Bounds on ground-state correlations in the extended Hubbard model on the simple cubic lattice at n = 1

Spin-½ electrons move on an infinite three-dimensional lattice. The bond vectors, in the lattice basis, are (1,0,0), (0,1,0), (0,0,1). Each site has six bonds.

  H = Σ_bonds [−t T_ij + V q_i q_j] + Σ_sites (U/2) q_i²,

with T_ij = Σ_σ (c†_iσ c_jσ + h.c.) and q_i = n_i − 1. Here t = 1, V = 1.5 and U = 8. There is n = 1 electron per site, and e is the ground-state energy per site. What can be proved about ⟨q(000)²⟩ and ⟨T(000,001)⟩ and about other local means, in any ground state averaged over the translations and point symmetries of H? Sites are named by position, so 100 is the site at (1,0,0).

Bounds and proved ranges are rounded outwards (lower ends down, upper ends up), and a tiny safety margin can shift even round values. Percentages and ratios come from the printed numbers.

Averaging also over spin rotations and the particle–hole symmetry changes none of the means bounded here. The state's expectation values (moments) have the given density, and obey four more kinds of constraint. Minimizing and maximizing a mean over all symmetric moments that do so is a semidefinite program, whose dual certifies the range.

Positivity: ⟨O†O⟩ ≥ 0 for every O on one bond, and for all linear combinations of the following. Operators are taken from windows: those of radius 0 and 1, counted in bonds, around the sites 000 001 010 011 100 101 110 111 hold 8 and 32 sites. The largest supplies c_i; b_i. That of radius 0 supplies S_i; {n_i, n_i²}; c_i c_i; c†_i c_j; c_i c_j; q_i c_j; S_i c_j; c†_i c_j c_j; S_i S_j; S_i c_l. Here a pair i, j is a bond; l is two bonds from i; b_iσ = (2n_i,−σ − 1)c_iσ; S is the spin. Adjoints and all spin components are included. Positivity is also imposed for all O on the sites 000 001 010 011. These involve 229 moments and give e ≥ −1.513.

Energy: a ground state lies below every trial state. Uncorrelated sites, filled at random so as to minimize just the on-site terms, have energy 0. A Hartree–Fock state in a doubled cell (densities that differ by up to 1.74 on equivalent sites) gives e ≤ −1.128. Separate rods holding 2/3 of the bonds, in matrix-product states of bond dimension 50, give e ≤ −0.583. So the moments' energy is held below −1.128.

Stationarity: ⟨[H, O]⟩ = 0 for every number-conserving O. A search among O of low degree gave no independent equations with no new moments.

Stability: the state is a ground state of H − μN for some chemical potential μ, so ⟨O†[H − μN, O]⟩ ≥ 0. This is imposed for linear combinations of one-site operators from the window of radius 0. Particle–hole symmetry allows μ = 0, so they may add or remove particles. For Hermitian O it is the sum rule ⟨[O, [H, O]]⟩ ≥ 0:
  O = q(000) gives 6⟨T(000,001)⟩ ≥ 0.

The table has the proved ranges as constraints are added, and then as some are weakened again.
constraints | ⟨q(000)²⟩ | ⟨T(000,001)⟩ | seconds
single bonds and energy | 0.008 to 0.998 | 0.209 to 2.000 | <0.1
positivity and energy | 0.118 to 0.956 | 0.249 to 0.734 | 4
+ stationarity | 0.118 to 0.956 | 0.249 to 0.734 | 4
+ stability | 0.118 to 0.956 | 0.249 to 0.734 | 4
no energy ceiling | 0.000 to 1.000 | −0.001 to 0.752 | 3
no energy ceiling and no stability | 0.000 to 1.000 | −0.752 to 0.752 | 3
For ⟨q(000)²⟩, stationarity leaves the range as it is. With no ceiling it is 1.2 times as wide. For ⟨T(000,001)⟩, stationarity leaves the range as it is. With no ceiling it is 1.6 times as wide, and there stability cuts 50% of the range.

With all constraints, and P_ij = c†_i↑ c†_i↓ c_j↓ c_j↑ + h.c., the proved ranges are these, beside uncertified values.
mean | bonds apart | proved range | best trial state
⟨q(000)²⟩ | 0 | 0.118 to 0.956 | 0.880
⟨T(000,001)⟩ | 1 | 0.249 to 0.734 | 0.381
⟨S(000)·S(001)⟩ | 1 | −0.295 to 0.077 | −0.014
⟨S(000)·S(011)⟩ | 2 | −0.164 to 0.174 | −0.0004
⟨q(000) q(001)⟩ | 1 | −0.928 to −0.026 | −0.779
⟨q(000) q(011)⟩ | 2 | −0.076 to 0.936 | 0.760
⟨P(000,001)⟩ | 1 | −0.178 to 0.249 | 0.018

The sign of the spin correlation is left open for ⟨S(000)·S(001)⟩ and ⟨S(000)·S(011)⟩. The energy itself is known to 34% of the 1.128 gained over the uncorrelated sites: −1.513 ≤ e ≤ −1.128.